Delsarte–Yudin and Cohn–Woo three-point bounds for 13 particles on the sphere S⁶ with the Coulomb repulsion 1/r

N = 13 classical particles lie on the unit sphere in ℝ⁷, and r is the chord between two. The energy E sums 1/r over all 78 pairs, and E₀ is its minimum.

Bounds are rounded outwards (lower ones down, upper ones up). The percentages that pairs and triples leave or close come from the printed bounds.

With t = x·y = 1 − r²/2, a pair has f(t) = 1/(2 − 2t)^(1/2). The zonal polynomials of S⁶ are P₁ = t, P₂ = (7t² − 1)/6, P₃ = (3t³ − t)/2, P₄ = (33t⁴ − 18t² + 1)/16, … By the addition theorem, each structure factor S_k = 1 + (2/13) Σ_pairs P_k(t) is a sum of squares. For h = Σ c_k P_k,
E = 84.5 c₀ − 6.5 h(1) + Σ_pairs (f − h) + 6.5 Σ_(k≥1) c_k S_k,
so E₀ ≥ 84.5 c₀ − 6.5 h(1) if h ≤ f and c₁, c₂, … ≥ 0.

Where should h touch f? The uniform moments are ⟨t^j⟩ = 0, 1/7, 0, … If S₁ to S_m vanished, a particle's 12 partners would have Σ t^j = 13⟨t^j⟩ − 1 = −1, 6/7, −1, … up to j = m. Rule m, the Gauss or Radau quadrature for these sums, puts w partners at each root t of a polynomial. As f's derivatives are nonnegative, its Hermite interpolant there is an h ≤ f. Each has c_k ≥ 0, and proves E₀ ≥ 6.5 Σ w f. The last column is the rule's own 1 + Σ w P_(m+1)(t), which no real configuration can make negative. All entries are calculated from the unrounded t and w.
m | polynomial | t (w) | f(t) | lower bound | S_(m+1)
1 | 12t + 1 | −1/12 (12) | 0.6794 | 52.990 | −0.90
2 | (t + 1)(77t + 1) | −1 (0.86), −0.013 (11.14) | 0.5000, 0.7026 | 53.6735 | 0.22
At m = 3, 35t² + 42t + 1 has a root outside (−1, 1). Rule 2 has S₄ = 2.5, S₅ = 0.10, S₆ = 1.5, S₇ = 0.18, S₈ = 2.1, and nothing negative up to k = 14, so by duality those degrees add nothing.

For an explicit h of degree 2, round the nodes to −1, 0, 0 (doubled where h is tangent). Calculated unrounded and shown to 6 decimals, f's divided differences are
order 0: 0.5, 0.707107, 0.707107
order 1: 0.207107, 0.353553
order 2: 0.146447
h = 0.5 + 0.207107(t + 1) + 0.146447(t + 1)t
= 0.707107 + 0.353553t + 0.146447t²
= 0.728028 + 0.353553 P₁ + 0.125526 P₂.
Here f − h = (t + 1)t² f⁽³⁾(ξ)/6 ≥ 0, h(1) = 1.207107 and E₀ ≥ 53.672.

Could real particles follow rule 2? Call its shells A, B. The polynomials ℓ_a = Σ ℓ_ak P_k that are 1 on shell a and 0 on the others are −0.0132 − 1.0132 P₁, 1.0132 + 1.0132 P₁. Sums of their products would be uniform averages, so a pair in shell c, at t, would carry 13 Σ ℓ_ak ℓ_bk P_k(t)/n_k − ℓ_a(1)δ_bc − ℓ_b(1)δ_ac triangles with the other sides a and b, where n_k = 1, 7 counts harmonics. The table uses the unrounded t and ℓ.
ab on c | Gram determinant | count
AA on A | −4 | 0.149
AB on A | −1.026 | −0.293
BB on A | −0.001 | 11.438
AA on B | −1.026 | −0.023
AB on B | −0.001 | 0.878
BB on B | 0.999 | 9.267
The count is negative for AB on A and AA on B. The count is positive, although a negative determinant forbids the triangle, for AA on A, BB on A and AB on B.

For three distinct particles x, y, z let u = x·y, v = x·z, p = y·z − uv and q = (1 − u²)(1 − v²). The zonal polynomials of the azimuths about x become Q₀ = 1, Q₁ = p, Q₂ = (6p² − q)/5, Q₃ = (8p³ − 3pq)/5, Q₄ = (80p⁴ − 48p²q + 3q²)/35, Q₅ = (24p⁵ − 20p³q + 3pq²)/7, … Averaged over triples, M_k[i, j] = 11⟨u^i v^j Q_k⟩ + ⟨u^(i+j) (1 − u²)^k⟩ is positive semidefinite, by the same addition theorem, and the Gram determinant requires q ≥ p². A semidefinite program adds this up to total degree D, and interval arithmetic verifies its bound.
D | moments | nearest shells t (w) with w > 0.06, uncertified | lower bound | seconds
4 | 10 | −1 (0.9), −0.12 (0.8), −0.004 (10.3) | 53.6890 | 0.08
6 | 22 | −0.97 (0.9), −0.08 (1.3), 2×10⁻⁵ (9.8) | 53.7027 | 0.3
8 | 40 | −1 (0.7), −0.97 (0.1), −0.46 (0.4), −0.002 (10.8) | 53.7155 | 0.2
10 | 66 | −1 (0.8), −0.41 (0.5), 0 (10.7) | 53.7156 | 0.7
12 | 101 | −1 (0.8), −0.41 (0.5), 0 (10.7) | no gain | 1.6
14 | 146 | −1 (0.8), −0.41 (0.5), 0 (10.7) | no gain | 4.5

The best of 1000 numerical descents has, numerically, 2 kinds of site (10 + 3). Its pairs lie at t = −1 (×5), −1/2 (×3), 0 (×70), where f = 0.5000, 0.5774, 0.7071. Its verified energy gives 53.7156 ≤ E₀ ≤ 53.7296. Random positions average 59.429, so the correlation energy (the amount that the upper bound saves) is 5.699. Pairs alone leave 0.98% of the correlation energy. Triples close 27.6% of that at D = 4, 52.0% at D = 6, 74.9% at D = 8, 75.0% at D = 10, 75.0% at D = 12 and 75.0% at D = 14, leaving 0.25%.

At D = 6 the gain over pairs (uncertified) falls to 16% without M₁ and 25% without M₂. It stays above 95% without any one of q ≥ p², M₀ and M₃. At D = 14, S₁ to S₄ are 0, 0.016, 0.27, 2.4 in the relaxed optimum (where 0 means under 10⁻⁴) and 0, 0.032, 0.26, 2.4 in the trial. On the trial, the certificate's slack comes from M₂ (97%) and smaller terms (3%). No pair's slack can exceed the gap, so interval bounds on it show that a ground state has every r ≥ 1.03.